Ground state of 18 particles with the Yukawa repulsion exp(−r)/r on an open cylinder

18 identical classical particles lie on the cylinder ρ = 1, 0 ≤ z ≤ 4 (ρ is the distance from the z axis). Each of the 153 pairs adds v = exp(−r)/r, with r the straight-line distance. Enclose the lowest energy E₀ over all configurations.

Bounds, including the cost of any other n, are rounded outwards (lower ones down, upper ones up). Gaps come from the printed bounds, and shares of the gap are rounded so that they add up.

The tangent in r² at r = 3.25 gives v ≥ 0.037282 − 0.0024003r² (rounded outwards). All points lie in a ball of squared radius 5, so Σ_pairs r² ≤ 1620, and E₀ ≥ 1.81. A regular 18-gon at ρ = 1 has the distances 0.347, 0.684, 1, 1.286, 1.532, 1.732, 1.879, 1.97, 2. Unrounded, they give v = 2.035, 0.7376, 0.3679, 0.2151, 0.1410, 0.1021, 0.08124, 0.07083, 0.06767, so E₀ ≤ 68.2.

The best of 600 numerical descents (point group C2), with its particles grouped by place on the meridian, and with distances and energies from the unrounded positions:
particles | ρ | z | azimuths φ (°) | nearest r | Σv within
5 | 1 | 0 | 0 73 144 215 287 | 1.16 to 1.19 | 1.7059
4 | 1 | 1.34 to 1.37 | 48 139 230 319 | 1.37 to 1.4 | 0.8232
4 | 1 | 2.63 to 2.66 | 4 93 185 275 | 1.37 to 1.4 | 0.8232
5 | 1 | 4 | 37 109 179 250 323 | 1.16 to 1.19 | 1.7059
Pairs between rows add 1.8315 (1 with 2), 0.3535 (1 with 3), 0.0869 (1 with 4), 1.5517 (2 with 3), 0.3535 (2 with 4), 1.8315 (3 with 4). The total, verified and rounded up, gives E₀ ≤ 11.0668.

Let K(x, x′) = Σ_m K_m(s, s′) cos m(φ − φ′), s being the place on the meridian. If each K_m is a positive semidefinite form in a few functions of s, then Σ_ij K, with i = j included, is a sum of squares. Subtracting it and sharing the one-body terms among the pairs gives E₀ ≥ 153 min [v − 2K(x, x′) + W(x) + W(x′)] with W = −K(x, x)/17. With functions adapted to the trial configuration above, a semidefinite program picks K at sampled positions, and the minimum is then bounded rigorously on small cells that cover all positions. Its dual, the relaxed optimum, is a pair distribution that no configuration need have. The table gives its (uncertified) particle count and mean z in zones cut midway between the rows above. Gaps are relative to 18a|v′(a)| = 10.1, with a = 1.19 the median nearest distance.
functions for m = 0, 1, … | relaxed optimum | lower bound | gap | seconds
4 3 1 | 5.49 at ≈0, 3.53 at 1.2, 3.5 at 2.81, 5.48 at 4 | 7.97 | 31% | 6.7
6 4 3 1 | 5.95 at 0.01, 3.19 at 1.51, 2.93 at 2.53, 5.93 at 3.99 | 9.82 | 12% | 7.4
8 6 6 4 2 | 5.25 at ≈0, 3.76 at 1.39, 3.75 at 2.62, 5.24 at 4 | 10.941 | 1.2% | 8.7
10 9 8 8 6 5 2 | 5.09 at ≈0, 3.91 at 1.36, 3.91 at 2.64, 5.09 at 4 | 11.0502 | 0.16% | 16
13 12 11 11 10 9 7 6 3 | 5.07 at ≈0, 3.93 at 1.36, 3.93 at 2.64, 5.07 at 4 | 11.0562 | 0.10% | 29

A harmonic costs nothing on a thin ring where its own sum vanishes. On the trial's first row of 5, the unrounded angles give Σ_ij cos m(φ − φ′) = 0.003, 6×10⁻⁶, 1×10⁻⁷, 0.04, 24.86, 0.1, 0.0003, 0.0001 for m = 1 to 8. Of the best kernel's gap of 0.0106 (with shares from unrounded values), 43% is the trial's Σ_ij K, led by m = 4 (18%), m = 0 (15%), m = 1 (6%) and m = 5 (3%). Passing from sampled positions to whole cells loses 43%, and the rest is pairs above the minimum.

The number n of particles with 0.625 < z < 3.375 is 8 in the trial and 7.86 in the best kernel's relaxed optimum. Once n is fixed, pairs with two, one or no particles there can have separate minima. For n = 8 a new kernel gives 28 × 0.0753347 + 80 × 0.0721479 + 45 × 0.0706412 ≥ 11.0600. One more kernel is made for n = 0 to 7 together and one for n = 9 to 18 together (62 s in all), and each n takes the best bound from any kernel, the earlier ones included:
n | E, at least
0 to 5 | 11.4638
6 | 11.2977
7 | 11.1170
8 | 11.0600
9 | 11.2598
10 | 11.5037
11 to 18 | 11.7204
Every ground state thus has n = 8, and any other n costs at least 0.05 more. In all, 11.0600 ≤ E₀ ≤ 11.0668, a gap of 0.067% against the tangent's 92%.